Choosing moments to bound the energy of the cation of 2-pyrone in the Pariser–Parr–Pople model

The neutral parent is C₅H₄O₂, with the SMILES O=C1C=CC=CO1. Its seven heavy atoms, numbered in that order, have one π orbital each, and the seven bonds are 1–2–…–7 and 2–7. The Hamiltonian is H = −t Σ hᵢⱼ + Σ εᵢnᵢ + U Σ nᵢ↑nᵢ↓ + Σ Vᵢⱼ(nᵢ − zᵢ)(nⱼ − zⱼ), where hᵢⱼ = Σσ (c†ᵢσ cⱼσ + h.c.) hops along a bond. Here t = 2.4 eV and U = 11.26 eV. The site energy εᵢ is −4 eV on oxygen 1, −12 eV on oxygen 7, and 0 elsewhere. The core charge zᵢ is 2 on atom 7, and 1 elsewhere. The geometry is idealized as flat, with bonds of 1.4 Å, regular rings and radial bonds from the rings. The last sum has each pair of atoms once. At r Å apart, Vᵢⱼ is Ohno's form U/√(1 + (Ur/14.4)²) rounded to 0.01 eV, which at the shortest distances gives 7.59 eV at 1.40 Å, 5.25 eV at 2.425 Å and 4.68 eV at 2.80 Å.

E₀ is the lowest energy of this finite lattice model with seven π electrons. Which of 10 families of constraints raise a lower bound on it most?

Bounds are rounded outwards (lower ones down, upper ones up), and in the table of candidates, shares between 1.5% and 2% are rounded down. Unless stated otherwise, gaps and percentages come from the printed numbers.

The Hückel levels are −12.949, −5.258, −3.816, −1.927, 0.921, 2.648 and 4.380 eV, so seven free electrons leave an open shell, with one in the orbital at −1.927 eV, at a total of −45.97 eV. With the interaction, the best determinant found gives E₀ ≤ −32.031 eV, and a Lanczos vector of spin 1/2 over 1225 determinants gives E₀ ≤ −32.733 eV. Their difference, 0.702 eV, serves as the correlation energy.

A ground state chosen with total Sᶻ = ½ makes the matrix ⟨A†B⟩ positive semidefinite for A, B in any list of operators, and has ⟨A†(Σnᵢ − 7)⟩ = ⟨A†(Sᶻ − ½)⟩ = 0, so the least ⟨H⟩ under these conditions is a lower bound. The first list has 1, cᵢσ, nᵢ, nᵢ↑nᵢ↓, cᵢ↑cᵢ↓, the spins Sᵢ and their adjoints. There are 294 unknown moments, and the bound is −37.630 eV. No state has the optimal moments found. They make atom 1 empty, single and double with probabilities p₀ = 0.000, p₁ = 0.998 and p₂ = 0.002, for which Cauchy–Schwarz limits |⟨h₁₂⟩| to √(8p₁)(√p₀ + √p₂) = 0.13, yet they have 1.30.

At atom 2 the equations of motion are
  [c₂↑, H] = −2.4c₁↑ − 2.4c₃↑ − 2.4c₇↑ + 11.26n₂↓c₂↑ + φc₂↑,
  [n₂↓c₂↑, H] = 11.26n₂↓c₂↑ + φn₂↓c₂↑ − 2.4(n₂↓c₁↑ − S⁻₂c₁↓ + c†₁↓c₂↑c₂↓) − 2.4(n₂↓c₃↑ − S⁻₂c₃↓ + c†₃↓c₂↑c₂↓) − 2.4(n₂↓c₇↑ − S⁻₂c₇↓ + c†₇↓c₂↑c₂↓),
where φ = 7.59(n₁ − 1) + 7.59(n₃ − 1) + 7.59(n₇ − 2) + 5.25(n₄ − 1) + … is the potential of the other atoms.
They suggest some of these 10 candidates, each taken together with adjoints, spin-rotated images and i ↔ j:
- Hubbard operators: nᵢ↓cᵢ↑ on the 7 atoms
- hops: Σσ c†ᵢσ cⱼσ on the 7 bonds
- singlet pairs: cᵢ↑cⱼ↓ − cᵢ↓cⱼ↑ on the 7 bonds
- spin-dressed electrons: Sᶻᵢcⱼ↑ + S⁻ᵢcⱼ↓ on the 7 bonds
- pair-dressed holes: c†ⱼ↓cᵢ↑cᵢ↓ on the 7 bonds
- assisted hops: Σσ (nᵢ,−σ − ½)c†ᵢσ cⱼσ on the 7 bonds
- distant charge dressings: nᵢcₖ↑ on the 8 pairs i, k two bonds apart
- distant hops: c†ᵢσ cₖσ′ on the 8 pairs i, k two bonds apart
- two-site density matrices: ρ ⪰ 0 on the 7 bonds
- stationarity conditions: ⟨[H, A†B]⟩ = 0, true of any eigenstate, for A and B of the form cᵢ↑ or nᵢ↓cᵢ↑

Each round tries every candidate left. The table gives the share of the remaining gap that it closes, and the best is kept. A row ends when its family is kept. We stop after six rounds. Figures for sets whose bounds aren't printed use unrounded values.

candidate | round 1 | round 2 | round 3 | round 4 | round 5 | round 6
Hubbard operators | 47%
hops | 40% | 30% | 18%
singlet pairs | 21% | 0% | 0% | 4% | 32% | 0.1%
spin-dressed electrons | 0.1% | 4% | 9% | 32%
pair-dressed holes | 22% | 1.6% | 4% | 15% | 55%
assisted hops | 29% | 7% | 9% | 24% | 35% | 9%
distant charge dressings | 8% | 33%
distant hops | 10% | 9% | 7% | 31% | 32% | 33%
two-site density matrices | 31% | 23% | 3% | 17% | 30% | 1%
stationarity conditions | 0% | 0% | 0.3% | 0.4% | 1% | 1%

round | added | moments | largest block | seconds for the kept set | E₀ ≥ | gap/correlation energy
1 | Hubbard operators | 420 | 20 | 0.1 | −35.341 | 372%
2 | distant charge dressings | 896 | 30 | 0.7 | −34.490 | 250%
3 | hops | 1011 | 34 | 1.1 | −34.170 | 205%
4 | spin-dressed electrons | 1802 | 44 | 4.0 | −33.709 | 139%
5 | pair-dressed holes | 2696 | 58 | 9.2 | −33.170 | 62%
6 | distant hops | 3197 | 66 | 15 | −33.026 | 42%

The pair-dressed holes work together with the spin-dressed electrons: they raise the bound by 0.208 eV in round 4, but by 0.539 eV in round 5. Once the pair-dressed holes are in, the gain from assisted hops falls from 0.338 eV to 0.038 eV. Leaving one family out of the final set multiplies its gap by 1.43 (Hubbard operators), 1.33 (distant charge dressings), 4.5 (hops), 2.4 (spin-dressed electrons), 2.3 (pair-dressed holes) and 1.49 (distant hops).

Here are some uncertified moments of the optima found, beside the trial state's. Spin correlations are left out where the energy needn't fix them yet.

moment | round 1 | round 2 | round 6 | trial state
⟨n₁⟩ | 1.098 | 1.109 | 1.117 | 1.116
⟨n₂⟩ | 0.908 | 0.897 | 0.888 | 0.889
⟨n₃⟩ | 0.862 | 0.857 | 0.865 | 0.872
⟨n₄⟩ | 0.863 | 0.866 | 0.860 | 0.852
⟨n₅⟩ | 0.895 | 0.890 | 0.903 | 0.913
⟨n₁↑n₁↓⟩ | 0.142 | 0.156 | 0.173 | 0.173
⟨n₂↑n₂↓⟩ | 0.190 | 0.165 | 0.159 | 0.163
⟨n₃↑n₃↓⟩ | 0.122 | 0.122 | 0.118 | 0.136
⟨n₄↑n₄↓⟩ | 0.146 | 0.126 | 0.129 | 0.140
⟨n₅↑n₅↓⟩ | 0.147 | 0.141 | 0.147 | 0.167
⟨h₁₂⟩ | 1.077 | 1.104 | 1.162 | 1.144
⟨h₂₃⟩ | 1.119 | 1.101 | 1.043 | 1.068
⟨h₂₇⟩ | 0.994 | 0.980 | 0.937 | 0.920
⟨h₃₄⟩ | 1.282 | 1.279 | 1.247 | 1.250
⟨h₄₅⟩ | 1.258 | 1.228 | 1.213 | 1.246
⟨S₁·S₂⟩ | – | – | −0.217 | −0.206
⟨S₂·S₃⟩ | – | – | −0.159 | −0.157
⟨S₂·S₇⟩ | – | – | −0.110 | −0.104
⟨S₃·S₄⟩ | – | – | −0.231 | −0.206

The mean occupations per one-electron orbital, each rounded on its own, are:

level | round 1 | round 2 | round 6 | trial state
−12.949 | 1.814 | 1.818 | 1.816 | 1.819
−5.258 | 1.644 | 1.657 | 1.677 | 1.676
−3.816 | 1.930 | 1.912 | 1.899 | 1.913
−1.927 | 1.368 | 1.351 | 1.303 | 1.325
0.921 | 0.180 | 0.192 | 0.198 | 0.177
2.648 | 0.042 | 0.041 | 0.071 | 0.059
4.380 | 0.021 | 0.029 | 0.037 | 0.032

With the multipliers checked in interval arithmetic, the families kept give −33.026 ≤ E₀ ≤ −32.733 eV.